Ground-state bootstrap of a tetrahedron of quartic oscillators

On the whole of ℝ⁴, with ħ = 1, H = ½(p_x² + p_y² + p_z² + p_w²) + V and
  V = (x² + y² + z² + w²) + (x⁴ + y⁴ + z⁴ + w⁴) − 0.5(yz + zw) + (xw + xy + xz + yw) + x.
Bound the ground energy E₀ on both sides.

Bounds, including derived ones, are rounded outwards (lower ones down, upper ones up). Widths, growth factors and percentages come from the printed numbers, and keep two significant digits.

Expanded, V = x⁴ + y⁴ + z⁴ + w⁴ + x² + xy + xz + xw + y² − 0.5yz + yw + z² − 0.5zw + w² + x. The ground state is invariant under (y, w) → (w, y). The partial derivatives of V are
  V_x = 4x³ + 2x + y + z + w + 1
  V_y = 4y³ + x + 2y − 0.5z + w
  V_z = 4z³ + x − 0.5y + 2z − 0.5w
  V_w = 4w³ + x + y − 0.5z + 2w
Stationarity, ⟨[H, O]⟩ = 0, gives
  O = xp_x: ⟨p_x²⟩ = 4⟨x⁴⟩ + 2⟨x²⟩ + ⟨xy⟩ + ⟨xz⟩ + ⟨xw⟩ + ⟨x⟩
  O = yp_y: ⟨p_y²⟩ = 4⟨y⁴⟩ + ⟨xy⟩ + 2⟨y²⟩ − 0.5⟨yz⟩ + ⟨yw⟩
  O = zp_z: ⟨p_z²⟩ = 4⟨z⁴⟩ + ⟨xz⟩ − 0.5⟨yz⟩ + 2⟨z²⟩ − 0.5⟨zw⟩
  O = p_x: 4⟨x³⟩ + 2⟨x⟩ + ⟨y⟩ + ⟨z⟩ + ⟨w⟩ + 1 = 0
  O = p_y: 4⟨y³⟩ + ⟨x⟩ + 2⟨y⟩ − 0.5⟨z⟩ + ⟨w⟩ = 0
  O = xp_y − yp_x: −4⟨x³y⟩ + 4⟨xy³⟩ + ⟨x²⟩ − 0.5⟨xz⟩ + ⟨xw⟩ − ⟨y²⟩ − ⟨yz⟩ − ⟨yw⟩ − ⟨y⟩ = 0
So E₀ = ⟨ε⟩, with ε = 3x⁴ + 3y⁴ + 3z⁴ + 3w⁴ + 2x² + 2xy + 2xz + 2xw + 2y² − yz + 2yw + 2z² − zw + 2w² + 1.5x.

Every state has ⟨O†O⟩ ≥ 0, and the ground state also has ⟨O†[H, O]⟩ ≥ 0, as O cannot lower its energy. For O = ∂_x + W, with a polynomial W, these are ⟨P⟩ ≥ 0 and ⟨N⟩ ≥ 0, where
  P = xV_x + W² − W_x, N = ½V_xx − 2WV_x + 0.5|∇W|², and likewise in the other variables.

From above:
  O = ∂_x + 2.8x − 0.1z: N₁ = −22.4x⁴ + 0.8x³z − 5.2x² − 5.6xy − 5.2xz − 5.6xw + 0.2yz + 0.2z² + 0.2zw − 5.6x + 0.2z + 4.925
  O = ∂_y + 2.7y: N₂ = −21.6y⁴ − 5.4xy − 4.8y² + 2.7yz − 5.4yw + 4.645
  O = ∂_z − 0.1x + 2.7z: N₃ = 0.8xz³ − 21.6z⁴ + 0.2x² − 0.1xy − 5xz − 0.1xw + 2.7yz − 4.8z² + 2.7zw + 4.65
  O = ∂_w + 2.7w: N₄ = −21.6w⁴ − 5.4xw − 5.4yw + 2.7zw − 4.8w² + 4.645
  −ε − 0.19N₁ − 0.2N₂ − 0.2N₃ − 0.2N₄ + 0.15V_x − 0.03V_y − 0.05V_z − 0.03V_w = 1.256x⁴ − 0.152x³z − 0.16xz³ + 1.32y⁴ + 1.32z⁴ + 1.32w⁴ + 0.6x³ − 0.12y³ − 0.2z³ − 0.12w³ − 1.052x² + 0.164xy − 0.012xz + 0.164xw − 1.04y² − 0.118yz + 0.16yw − 1.078z² − 0.118zw − 1.04w² − 0.246x + 0.085y + 0.042z + 0.085w − 3.57375
This is −4.65 plus a sum of squares, whose exact Gram matrix has size 10.
Hence E₀ ≤ 4.65.

Give weight 1 to x, y, z and w and weight 2 to each momentum. Both conditions, for all O up to a total weight, and stationarity, for products of two such O, form a semidefinite program in the moments. Its least and greatest ⟨H⟩ bound E₀, and its duals are checked exactly. The width between the bounds is relative to the zero-point energy, E₀ − min V ≈ 3.91.

constraints | free moments | lower | upper | width | seconds
⟨V⟩ with position moments only | 45 | −0.3817 | none | — | 0.03
weight 2, without ⟨O†[H, O]⟩ ≥ 0 | 39 | 3.01 | none | — | 0.06
weight 2 (19 operators) | 63 | 3.01 | 4.45 | 0.37 | 0.1
weight 3 (55 operators) | 235 | 3.5193 | 3.564 | 0.011 | 4

Trial states give E₀ ≤ 3.580 (Hartree product) and E₀ ≤ 3.5235 (15 oscillator states a variable). The bootstrap's upper bound passes the first at weight 3.

With constraints left out at weight 3, each bound's distance from the opposite end of the best interval, [3.5193, 3.5235], grows by the factor in brackets:

restriction | lower | upper
no O above weight 2 mixes variables | 3.5177 (×1.4) | 3.571 (×1.2)
no O above weight 2 mixes three variables | 3.5193 (×1.0) | 3.564 (×1.0)
⟨O†[H, O]⟩ ≥ 0 only to weight 2, stationarity kept | 3.01 (×120) | 4.45 (×21)
no O of weight 3 acts on x | 3.40 (×29) | 3.78 (×5.8)
no O of weight 3 acts on y or w | 3.26 (×63) | 3.99 (×11)

The same constraints bound other means. The further columns are uncertified.

mean of | certified at weight 3 | a loose optimum at weight 2, without ⟨O†[H, O]⟩ ≥ 0 | Hartree product state
x | [−0.252, −0.238] | −0.19 | −0.25
y | [0.0451, 0.0545] | 0.032 | 0.050
z | [0.058, 0.071] | 0.040 | 0.065
x² | [0.2880, 0.2968] | 0.33 | 0.28
y² | [0.2374, 0.2444] | 0.30 | 0.24
z² | [0.2379, 0.2451] | 0.30 | 0.24
xy | [−0.0389, −0.0334] | −0.051 | −0.012
zw | [0.0163, 0.0210] | 0.032 | 0.0033
yw | [−0.0215, −0.0153] | −0.034 | 0.0025

O = y − w + 0.01xy − 0.01xw − 0.03y² − 0.01yz + 0.01zw + 0.03w² has zero mean, ⟨O[H, O]⟩ ≤ 0.9897 and ⟨O²⟩ ≥ 0.5042, so E₁ − E₀ ≤ 1.963 (diagonalization gives 1.722). A Gaussian with variances 0.22, 0.23, 0.23 and 0.23, centred at (−0.24, 0.05, 0.06, 0.05), gives E₀ ≤ 3.6085, above the best upper bound by 2.2% of the zero-point energy. The harmonic approximation min V + ½Σω, with min V ≈ −0.382 and ω ≈ 1.26, 1.38, 2.02, 2.54, gives 3.218, which is provably too low.